Raising a lower bound with T1 and T2 operators, a few at a time: 6 electrons in 5 orbitals of formamidine with its H4–N1–C–N3 dihedral at 60°, with one electron removed

Formamidine (CH₄N₂, SMILES NC=N, with its heavy atoms numbered from the left), turned about its N1–C bond so that the dihedral H4–N1–C–N3 is 60° (from 8°). Bond lengths in Å: C–N3 1.26; N1–H4 1.01. We keep 6 electrons in 5 atom-centred combinations of RHF/6-31G* orbitals, and freeze the other 18. They are 1 = sp(N1→H4), 2 = s(H4), 3 = p(N1), 4 = p(C), 5 = p(N3).

Let a_p and b_p remove an up and a down electron from orbital p, and E_pq = a_p†a_q + b_p†b_q. Then H = Σ h_pq E_pq + ½ Σ (pq|rs) (E_pq E_rs − δ_qr E_ps) is defined by these rounded integrals, with h_pq = h_qp and (pq|rs) = (qp|rs) = (rs|pq). Any others are set to zero. That can drop small repulsion integrals, apart from their mean field, which we add to h. With that and the rounding, this H is only a model of the active space. Energies are in millihartree.
h11 = −3022, h22 = −2107, h33 = −2636, h44 = −1933, h55 = −1688, h12 = −448, h13 = −33, h14 = −77, h15 = 12, h23 = −13, h24 = 4, h25 = −3, h34 = −43, h35 = −2, h45 = −145
(11|11) = 953, (11|22) = 533, (11|33) = 668, (11|44) = 322, (11|55) = 214, (22|22) = 799, (22|33) = 395, (22|44) = 238, (22|55) = 183, (33|33) = 648, (33|44) = 327, (33|55) = 218, (44|44) = 625, (44|55) = 363, (55|55) = 713
(12|12) = 17, (13|13) = 67, (14|14) = 2, (23|23) = 6, (34|34) = 2, (45|45) = 7
(11|13) = 10, (11|14) = −13, (11|15) = 2, (11|34) = −5, (11|35) = 6, (11|45) = −7, (22|12) = 32, (22|13) = 6, (22|14) = −5, (22|23) = −6, (22|24) = −3, (22|34) = −2, (22|45) = −2, (33|12) = −11, (33|13) = 16, (33|14) = −4, (33|15) = 2, (33|23) = 6, (33|25) = −2, (33|35) = 4, (33|45) = −8, (44|12) = −3, (44|13) = −3, (44|34) = −4, (44|45) = −10, (55|13) = −7, (55|14) = −3, (55|15) = 3, (55|23) = −3, (55|34) = −5, (55|35) = 5, (55|45) = −13
(13|14) = −3, (13|23) = 5

Here we take one electron away, and keep the same orbitals and geometry.

E₀ is the lowest energy of this finite-basis H for N↑ = 3 up and N↓ = 2 down electrons. Write u_p = a_p†a_p and d_p = b_p†b_p for the occupations. ⟨H⟩ is linear in the moments, the expectation values of normal-ordered products, which make up the reduced density matrices (RDMs). As H is real, we can take the state to be real, so that a product and its adjoint have the same moment. Minimizing ⟨H⟩ over all values of the moments that meet a chosen set of necessary conditions is a semidefinite program, and gives a lower bound (the variational 2-RDM method, or bootstrap).

The N-representability conditions that we impose are:
- Sum rules: ⟨(N↑ − 3)X⟩ = ⟨(N↓ − 2)X⟩ = 0, where X is 1, a_p†a_q or b_p†b_q.
- The square O†O has ⟨O†O⟩ ≥ 0 for every real combination O of the operators in a chosen basis, so that their moment matrix ⟨A†B⟩ is positive semidefinite. It has a block for each way of changing N↑ and N↓: a†a (with b†b and 1), a†b, b†a, aa, ba, bb, a†a†, a†b†, b†b†, a, b, a† and b†. Complete blocks give the P (pair), Q (hole pair) and G (particle–hole) conditions.

For a cubic operator O, the three-body terms cancel in the anticommutator {O†, O} = O†O + OO†, which we take as its square. So ⟨{O†, O}⟩ ≥ 0 is one more condition on the same moments (Erdahl). Cubic operators in the basis get blocks of their own, with entries ⟨{A†, B}⟩. The blocks are a†aa (with b†ba), b†bb (with a†ba), a†bb and b†aa, which if complete give the T2 condition, and aaa, baa, bba and bbb, which give T1. As in the T2′ condition, blocks a†aa and b†bb can also take linear operators L′ and L″, through ⟨(O + L′)†(O + L′) + (O + L″)(O + L″)†⟩ ≥ 0.

This H is small enough to diagonalize, so we do that first. To make a trial state, we take the main kets of the exact lowest state, and optimize and round their amplitudes. This trial state, which we don't normalize, gives an upper bound. In its kets, pq creates the singlet pair a_p†b_q† + a_q†b_p†, pp creates a_p†b_p†, and a lone p creates a_p†.
ψ = 500|11 45 3⟩ + 380|12 45 3⟩ + 354|11 44 3⟩ + 350|11 55 3⟩ + 281|12 44 3⟩ − 266|11 33 5⟩ + 256|12 55 3⟩ − 229|12 33 5⟩ + 188|22 45 3⟩ − 161|11 33 4⟩ − 143|12 33 4⟩ + 143|22 44 3⟩ − 133|22 33 5⟩ + 121|22 55 3⟩ − 88|22 33 4⟩ − 77|11 34 5⟩ − 60|12 34 5⟩ − 54|11 44 5⟩ − 51|15 44 3⟩ − 46|11 25 3⟩ + 43|15 33 4⟩ + 40|14 55 3⟩ + 36|11 55 4⟩ − 36|12 44 5⟩ + 33|25 33 4⟩ − 33|25 44 3⟩ − 30|22 34 5⟩ − 28|11 24 3⟩ + 25|15 22 3⟩ + 24|13 45 2⟩ + 24|24 55 3⟩ + 22|12 55 4⟩ − 22|33 55 1⟩ + 18|13 44 2⟩ − 16|22 44 5⟩ + 15|13 55 2⟩ + 15|14 22 3⟩ − 15|33 55 2⟩ + 12|33 45 1⟩ + 10|33 45 2⟩ + 9|11 23 5⟩ + 9|11 24 5⟩ + 9|22 55 4⟩ + 8|11 33 2⟩ − 7|14 25 3⟩ + 5|11 22 5⟩ − 5|15 33 2⟩ − 5|22 33 1⟩ + 5|33 44 1⟩ − 4|13 24 5⟩ + 4|13 55 4⟩ + 4|33 44 2⟩ − 4|33 55 4⟩ + 3|11 22 4⟩ + 3|11 23 4⟩ + 3|11 45 2⟩ + 3|15 22 4⟩ + 3|23 44 5⟩ − 3|44 55 1⟩ − 2|13 22 5⟩ + 2|33 44 5⟩ + 2|44 55 3⟩
Its energy is U ≈ −9038.259, and its correlation energy, counted from the determinant of its most occupied natural orbitals, is 48. The orbitals hold 1.36, 0.63, 1.12, 0.93 and 0.95 electrons, each rounded separately. By the gap we mean U minus the lower bound, and by a gain or loss a rise or fall of the lower bound. We also use E₀ to judge our progress and decide when to stop.

We start with every linear and quadratic operator in the basis. The bound is then −9039.591.

At each step we look for single operators or small groups that would rule out the current minimizer, and shortlist them, mainly by cheap estimates that use ψ. We try each candidate by solving again, and keep the one that raises the bound most per operator. Those that we show or work through are picked afterwards: the winner, and a sample that favours large gains and violations. Choices are made before rounding, and ties or very near ties are broken arbitrarily. Gains, losses and computed bounds follow from the rounded gaps, so a very small gain or loss shows as zero. Moments, matrix entries, weights and other diagnostics are each rounded from unrounded values, so they can disagree in the last digits, or show as zero when small. Numbers are computed in floating point unless they are called proved. Proved bounds are rounded outwards, and the windows between them come from the printed numbers, as do percentages. By the minimizer we mean the optimal moments, taken near their analytic centre if they aren't unique.

The dual solution is a certificate: it writes ⟨H⟩ as the bound plus nonnegative terms, such as weighted squares. A term's slack is its value in ψ, so the slacks add up to the gap and show where the bound, or ψ, falls short. In a tight certificate, an operator's square can therefore have a large weight only if the operator nearly annihilates ψ. A certificate's split into squares isn't unique, so squares that we quote in different places can come from different splits.

Step 1. The gap is 1.332. We try 17 candidates, and show 4.
Slack in each block or other part of the certificate, leaving out any that rounds to zero: a†a 0.67, a†b 0.19, b†a 0.04, ba 0.14, bb 0.03, a†a† 0.04, a†b† 0.22.
Gains from some candidates: b3†a2a1, b3†a5a3, b3†a5a4, b4†a2a1 and b4†a4a2 → 0.108; b4†a2a1, b4†a5a1, b4†a5a4, b5†a2a1 and b5†a5a1 → 0.005; b3a2a1, b2a3a2, b1a4a2 and b3a4a2 → 0.083; b3b1a1, b3b2a1, b3b2a2, b2b1a3 and b4b1a3 → 0.050.
A larger group can help where its members can't. So when progress is slow, we may also add many of a block's operators at once, and repeatedly drop those that the certificate needs least. Of the groups along the way that are small enough for one step (never over 14) and keep over 15% of the gain that the pruning starts with, we take the one that gains most per operator. Blocks that are hardly violated or lack fewer than four operators are left out. A dash means that the operators added gain too little to be worth pruning, or that pruning left no such group. In blocks a†aa and b†bb the pruning starts from only 64 of the missing operators.
block | lowest eigenvalue if complete | missing operators | gain from all | group left by pruning | its gain | per operator
a†aa | −0.0061 | 185 | 1.291 | – | – | –
b†bb | −0.0061 | 185 | 1.283 | – | – | –
a†bb | −0.0027 | 50 | 0.639 | a1†b2b1, a1†b3b1, a1†b4b1, a1†b4b3, a2†b2b1, a2†b4b1, a2†b3b2, a2†b4b2, a3†b3b1, a3†b3b2, a4†b4b1, a4†b3b2, a4†b4b3, a5†b4b3 | 0.131 | 0.0094
b†aa | −0.0025 | 50 | 0.743 | b1†a2a1, b1†a4a1, b2†a2a1, b2†a4a1, b3†a3a1, b3†a5a1, b3†a3a2, b3†a5a2, b3†a4a3, b3†a5a3, b3†a5a4, b4†a4a3, b4†a5a3, b5†a4a3 | 0.333 | 0.024
baa | −0.0028 | 50 | 1.057 | b2a2a1, b3a2a1, b2a4a1, b2a3a2, b4a3a2, b1a4a2, b3a4a2, b4a4a2, b5a4a2, b5a5a2, b3a4a3, b3a5a3, b4a5a4, b5a5a4 | 0.211 | 0.015
bba | −0.0030 | 50 | 1.025 | b3b1a1, b4b1a1, b3b2a1, b4b2a1, b2b1a2, b3b1a2, b4b1a2, b3b2a2, b4b2a2, b4b3a2, b2b1a3, b4b1a3, b3b1a4, b3b2a5 | 0.401 | 0.029
We keep b3b1a1, b4b1a1, b3b2a1, b4b2a1, b2b1a2, b3b1a2, b4b1a2, b3b2a2, b4b2a2, b4b3a2, b2b1a3, b4b1a3, b3b1a4 and b3b2a5.

If a square averages to −v at the minimizer, forcing it up to zero should raise the bound by about kv²/2, where k is its stiffness. A new operator often gains more than that, since it allows other squares too. One extra solve gives the stiffness of every square: 1/k = gᵀ(∇²Φ)⁻¹g, where g is the gradient of that average with respect to the independent moments, and Φ = −μ Σ log det is the interior-point solver's barrier, summed over the blocks and scalar inequalities, at the central path's point with μ = gap/200.

Step 2. The gap is 0.931. We try 31 candidates, and show 10.
Terms with most slack, taking at most one from each block: the square of u1 + 0.87 d1 − 0.61 a1†a2 − 0.55 u5 + … with weight 110 has 0.18; the square of b2b1a2 + 0.65 b3b2a1 − 0.48 b3b1a1 + 0.42 b3b2a2 + … with weight 122 has 0.06; the square of a2†b2 + 0.84 a1†b1 − 0.45 a5†b4 − 0.41 a1†b5 + … with weight 35 has 0.044.
The minimizer has ⟨u1d3⟩ = 0.0863 (0.0836 in ψ) and ⟨u2d3⟩ = 0.0494 (0.0475 in ψ). For A = b3†a2a1, B = b3†a4a1 and C = b3†a4a2,
⟨{A†, A}⟩ = ⟨d3⟩ + ⟨u1u2⟩ − ⟨u1d3⟩ − ⟨u2d3⟩ = 0.00455
⟨{A†, B}⟩ = ⟨u1a2†a4⟩ − ⟨d3a2†a4⟩ = −0.0331, ⟨{B†, B}⟩ = ⟨d3⟩ + ⟨u1u4⟩ − ⟨u1d3⟩ − ⟨u4d3⟩ = 0.307
⟨{A†, C}⟩ = −⟨u2a1†a4⟩ + ⟨d3a1†a4⟩ = −0.0017, ⟨{B†, C}⟩ = ⟨u4a1†a2⟩ − ⟨d3a1†a2⟩ = 0.137, ⟨{C†, C}⟩ = ⟨d3⟩ + ⟨u2u4⟩ − ⟨u2d3⟩ − ⟨u4d3⟩ = 0.177
So O = A + 0.16B − 0.1C has ⟨{O†, O}⟩ = −0.00046, against 0.00055 in ψ.
Adding b3†a2a1, b3†a4a1 and b3†a4a2 would give the enlarged matrix the lowest eigenvalue −0.00046, whose eigenvector's square has stiffness 120000, which suggests a gain of 0.013. They gain 0.016, though none of them helps alone.
Other candidates:
add | lowest eigenvector of the enlarged matrix | eigenvalue −v | eigenvector's square in ψ | k | kv²/2 | gain
b5b3a1 | 0.7 b3b1a2 − 0.4 b3b2a1 + 0.4 b3b2a2 − 0.05 b5b3a1 + … | −0.000058 | 0.00011 | 2900000 | 0.005 | 0.010
b5b1a2 | 0.6 b3b2a2 − 0.5 b3b1a1 + 0.4 b3b1a2 − 0.06 b5b1a2 + … | −0.00013 | 0.00032 | 900000 | 0.008 | 0.014
b3b2a3 | 0.6 b3b1a2 − 0.5 b3b2a1 + 0.4 b3b1a1 + 0.3 b3b2a3 + … | −0.00012 | 0.00025 | 450000 | 0.003 | 0.013
b4b3a3 | 0.4 b4b3a3 + 0.4 b3b1a2 − 0.4 b2b1a3 + 0.4 b3b1a1 + … | −0.00014 | 0.00049 | 210000 | 0.002 | 0.008
b2b1a4 | 0.5 b2b1a4 + 0.5 b4b2a1 − 0.4 b4b1a1 − 0.3 b4b1a2 + … | −0.00059 | 0.00036 | 66000 | 0.011 | 0.015
b4b1a4 | 0.6 b4b2a1 − 0.6 b4b1a2 + 0.3 b3b1a2 − 0.09 b4b1a4 + … | −0.00039 | 0.00045 | 190000 | 0.014 | 0.025
b4b2a4, b4b1a5 | 0.6 b4b2a1 − 0.5 b4b1a2 − 0.4 b4b1a1 + 0.3 b3b1a2 + … | −0.00054 | 0.00059 | 120000 | 0.017 | 0.050
b3b1a5 | 0.7 b3b2a1 − 0.6 b3b1a2 − 0.2 b2b1a2 + 0.06 b3b1a5 + … | −0.00017 | 0.00014 | 1000000 | 0.014 | 0.026
b4b2a5 | 0.6 b4b2a1 − 0.5 b4b1a2 − 0.4 b4b1a1 − 0.06 b4b2a5 + … | −0.00048 | 0.00059 | 120000 | 0.014 | 0.032
We keep b4b2a5, which takes three electrons from s(H4), p(C) and p(N3).

Step 3. The gap is 0.899. We try 31 candidates.
Slack by part: a†a 0.44, a†b 0.09, b†a 0.03, ba 0.07, bb 0.01, a†a† 0.04, a†b† 0.08, bba 0.14.
As a check, we then solve for each operator not yet in block bba, with these gains: b2b1a1 → 0.037; b5b1a1 → 0.001; b5b2a1 → 0.010; b4b3a1 → 0.006; b5b3a1 → 0.010; b5b4a1 → 0.006; b5b1a2 → 0.007; b5b2a2 → 0.003; b5b3a2 → 0.006; b5b4a2 → 0.003; b3b1a3 → 0.015; b5b1a3 → 0.002; b3b2a3 → 0.010; b4b2a3 → 0.022; b5b2a3 → 0.001; b4b3a3 → 0.014; b5b3a3 → 0.013; b5b4a3 → 0.002; b2b1a4 → 0.009; b4b1a4 → 0.009; b5b1a4 → 0.007; b3b2a4 → 0.013; b4b2a4 → 0.006; b5b2a4 → 0.008; b4b3a4 → 0.004; b5b3a4 → 0.004; b5b4a4 → 0.005; b2b1a5 → 0.006; b3b1a5 → 0.018; b4b1a5 → 0.011; b5b1a5 → 0.010; b5b2a5 → 0.006; b4b3a5 → 0.004; b5b3a5 → 0.004; b5b4a5 → 0.004.
The best of these is also the best of our candidates. We keep b2b1a1, which takes three electrons from sp(N1→H4) and s(H4).

Step 4. The gap is 0.862. We try 34 candidates, and show 9.
The minimizer has ⟨u1d3⟩ = 0.0867 (0.0836 in ψ) and ⟨u2d3⟩ = 0.0495 (0.0475 in ψ). For A = b3†a2a1, B = b3†a4a1 and C = b3†a4a2,
⟨{A†, A}⟩ = ⟨d3⟩ + ⟨u1u2⟩ − ⟨u1d3⟩ − ⟨u2d3⟩ = 0.00442
⟨{A†, B}⟩ = ⟨u1a2†a4⟩ − ⟨d3a2†a4⟩ = −0.0326, ⟨{B†, B}⟩ = ⟨d3⟩ + ⟨u1u4⟩ − ⟨u1d3⟩ − ⟨u4d3⟩ = 0.307
⟨{A†, C}⟩ = −⟨u2a1†a4⟩ + ⟨d3a1†a4⟩ = −0.0025, ⟨{B†, C}⟩ = ⟨u4a1†a2⟩ − ⟨d3a1†a2⟩ = 0.137, ⟨{C†, C}⟩ = ⟨d3⟩ + ⟨u2u4⟩ − ⟨u2d3⟩ − ⟨u4d3⟩ = 0.178
So O = A + 0.15B − 0.1C has ⟨{O†, O}⟩ = −0.00028, against 0.00042 in ψ.
Adding b3†a2a1, b3†a4a1 and b3†a4a2 would give eigenvalue −0.00029 and stiffness 140000, so we expect 0.006. They gain 0.008, though none of them helps alone.
Other candidates:
add | eigenvector | −v | in ψ | k | kv²/2 | gain
b5b2a1 | 0.5 b2b1a2 − 0.5 b3b1a1 + 0.4 b3b2a2 − 0.05 b5b2a1 + … | −0.000084 | 0.00024 | 1700000 | 0.006 | 0.011
b4b2a3 | 0.6 b3b2a1 − 0.4 b2b1a1 − 0.4 b3b1a2 − 0.2 b4b2a3 + … | −0.00021 | 0.00024 | 440000 | 0.010 | 0.028
b4b3a3, b5b3a3 | 0.7 b4b3a3 + 0.4 b5b3a3 + 0.4 b3b1a1 − 0.2 b3b2a2 + … | −0.00086 | 0.00016 | 73000 | 0.027 | 0.045
b4b3a3, b5b3a5 | 0.9 b4b3a3 + 0.3 b3b1a1 − 0.2 b2b1a3 − 0.2 b4b1a1 + … | −0.00061 | 0.00019 | 110000 | 0.020 | 0.046
b2b1a4 | 0.7 b2b1a4 + 0.4 b4b2a1 − 0.3 b2b1a1 − 0.3 b4b1a1 + … | −0.00055 | 0.00024 | 62000 | 0.009 | 0.019
b5b1a4 | 0.6 b3b2a1 − 0.5 b2b1a1 − 0.4 b4b1a1 + 0.03 b5b1a4 + … | −0.00011 | 0.00017 | 910000 | 0.006 | 0.009
b5b4a4 | 0.5 b3b1a2 + 0.5 b4b2a1 − 0.4 b4b1a2 − 0.017 b5b4a4 + … | −0.000022 | 0.00019 | 6900000 | 0.002 | 0.006
b3b1a5 | 0.7 b3b2a1 − 0.4 b2b1a1 + 0.3 b3b2a2 + 0.06 b3b1a5 + … | −0.00017 | 0.00019 | 960000 | 0.014 | 0.020
We keep b4b2a3, which takes three electrons from s(H4), p(N1) and p(C). The new certificate has b4b2a3 in the square of b3b2a1 − 0.85 b3b1a2 − 0.6 b2b1a1 − 0.13 b4b2a3 + …, with weight 144.

Step 5. The gap is 0.834. We try 43 candidates, and show 7.
Gains from some candidates: b3†a2a1, b3†a4a1 and b3†a4a2 → 0.008; b4b3a3 → 0.018; b4b3a3 and b5b3a3 → 0.048; b2b1a4 → 0.018; b4b1a4 → 0.018; b5b2a4 → 0.006; b2b1a5, b5b1a5 and b5b2a5 → 0.027.
We again add many operators at once and prune them. In blocks a†aa and b†bb the pruning starts from only 64 of the missing operators.
block | lowest eigenvalue if complete | missing operators | gain from all | group left by pruning | its gain | per operator
a†aa | −0.0045 | 185 | 0.793 | – | – | –
b†bb | −0.0044 | 185 | 0.786 | – | – | –
a†bb | −0.0024 | 50 | 0.300 | – | – | –
b†aa | −0.0019 | 50 | 0.414 | b1†a2a1, b1†a4a1, b2†a2a1, b2†a4a1, b3†a2a1, b3†a3a1, b3†a5a1, b3†a3a2, b3†a5a2, b3†a5a3, b3†a5a4, b5†a3a1, b5†a4a3, b5†a5a3 | 0.184 | 0.013
baa | −0.0023 | 50 | 0.640 | – | – | –
bba | −0.0020 | 33 | 0.527 | b5b2a1, b3b1a3, b4b3a3, b3b2a4, b4b2a4, b5b4a4, b3b1a5, b5b1a5, b5b2a5, b5b4a5 | 0.236 | 0.024
We keep b4b3a3 and b5b3a3.

Step 6. The gap is 0.786. We try 33 candidates, and show 5.
Gains from some candidates: b3b1a3 → 0.021; b5b2a3 → 0.007; b2b1a4 → 0.017; b4b1a4 → 0.021; b5b2a5 → 0.005.
We again add many operators at once and prune them. In blocks a†aa and b†bb the pruning starts from only 64 of the missing operators.
block | lowest eigenvalue if complete | missing operators | gain from all | group left by pruning | its gain | per operator
a†aa | −0.0045 | 185 | 0.745 | – | – | –
b†bb | −0.0044 | 185 | 0.738 | – | – | –
a†bb | −0.0021 | 50 | 0.260 | – | – | –
b†aa | −0.0017 | 50 | 0.380 | b1†a2a1, b1†a4a1, b2†a2a1, b2†a4a1, b3†a2a1, b3†a3a1, b3†a5a1, b3†a3a2, b3†a5a2, b3†a5a3, b3†a5a4, b5†a3a1, b5†a4a3, b5†a5a3 | 0.163 | 0.012
baa | −0.0022 | 50 | 0.599 | – | – | –
bba | −0.0019 | 31 | 0.479 | b5b1a1, b5b2a1, b5b2a2, b3b2a3, b5b2a3, b3b2a4, b4b2a4, b5b4a4, b3b1a5, b5b1a5, b5b2a5, b5b4a5 | 0.271 | 0.023
We keep b5b1a1, b5b2a1, b5b2a2, b3b2a3, b5b2a3, b3b2a4, b4b2a4, b5b4a4, b3b1a5, b5b1a5, b5b2a5 and b5b4a5.

At step 2 we also tried adding many operators at once and pruning them, but got no better small group. With 31 operators added, the bound is −9038.774 and the gap is 0.515. We stop here to keep the program small.

To judge what completing one block would gain, we can add up kv²/2 over the negative eigenvectors that it would have at the last minimizer:
block | lowest eigenvalue | Σ kv²/2 | gain
a†aa | −0.0028 | 1.1 | 0.475
b†bb | −0.0026 | 0.93 | 0.471
a†bb | −0.0012 | 0.067 | 0.115
b†aa | −0.0010 | 0.13 | 0.230
aaa | 0 | 0 | 0.000
baa | −0.0011 | 0.21 | 0.354
bba | −0.0010 | 0.11 | 0.208
bbb | 0 | 0 | 0.000
Completing every cubic block would leave a gap of 0.026.

The sum-of-squares certificate for the conditions that we chose, rounded to rational numbers and verified in exact arithmetic, proves E₀ ≥ −9038.775. These are some of its main squares:
weight | operator | slack
269 | d2 + 0.8 b1†b2 + 0.74 u2 − 1.11 + … | 0.05
292 | b3b2a1 − 0.75 b3b1a2 + 0.31 b5b4a5 − 0.24 b2b1a3 + … | 0.02
251 | b2b1a3 + 0.19 b4b1a1 − 0.18 b3b1a2 − 0.11 b4b2a2 + … | 0.01
210 | b2b1a2 + 0.25 b4b2a1 + 0.18 b2b1a1 + 0.12 b4b2a4 + … | 0.01
67 | b5b4a5 + 0.7 b5b4a4 + 0.46 b2b1a1 − 0.43 b5b3a3 + … | 0.01
52 | b4b1a1 − 0.92 b4b2a2 + 0.56 b5b1a1 − 0.56 b3b1a2 + … | 0.02
To see why b3b2a1 and b3b1a2 go together, note that (b3b2a1)†|12 45 3⟩ = (b3b1a2)†|12 45 3⟩ and (b3b2a1)†|13 45 2⟩ = −(b3b1a2)†|12 45 3⟩. In ψ, |12 45 3⟩ and |13 45 2⟩ have amplitudes 380 and 24, so they cancel in the adjoint of b3b2a1 − 0.94 b3b1a2. Its square averages to 0.0053 in ψ, against 0.23 for b3b2a1 alone.
Note that (b5b4a5)†|12 33 4⟩ = −(b5b4a4)†|12 33 5⟩. These kets have amplitudes −143 and −229 in ψ, so they cancel in the adjoint of b5b4a5 + 0.62 b5b4a4. Its square averages to 0.0034 in ψ, against 0.036 for b5b4a5 alone.

With the trial state, we have proved −9038.775 ≤ E₀ ≤ −9038.259, a window of 0.516, or 1.1% of ψ's correlation energy. Our earlier diagonalization gave E₀ ≈ −9038.282, so the lower bound is off by 0.493 and the upper by 0.023.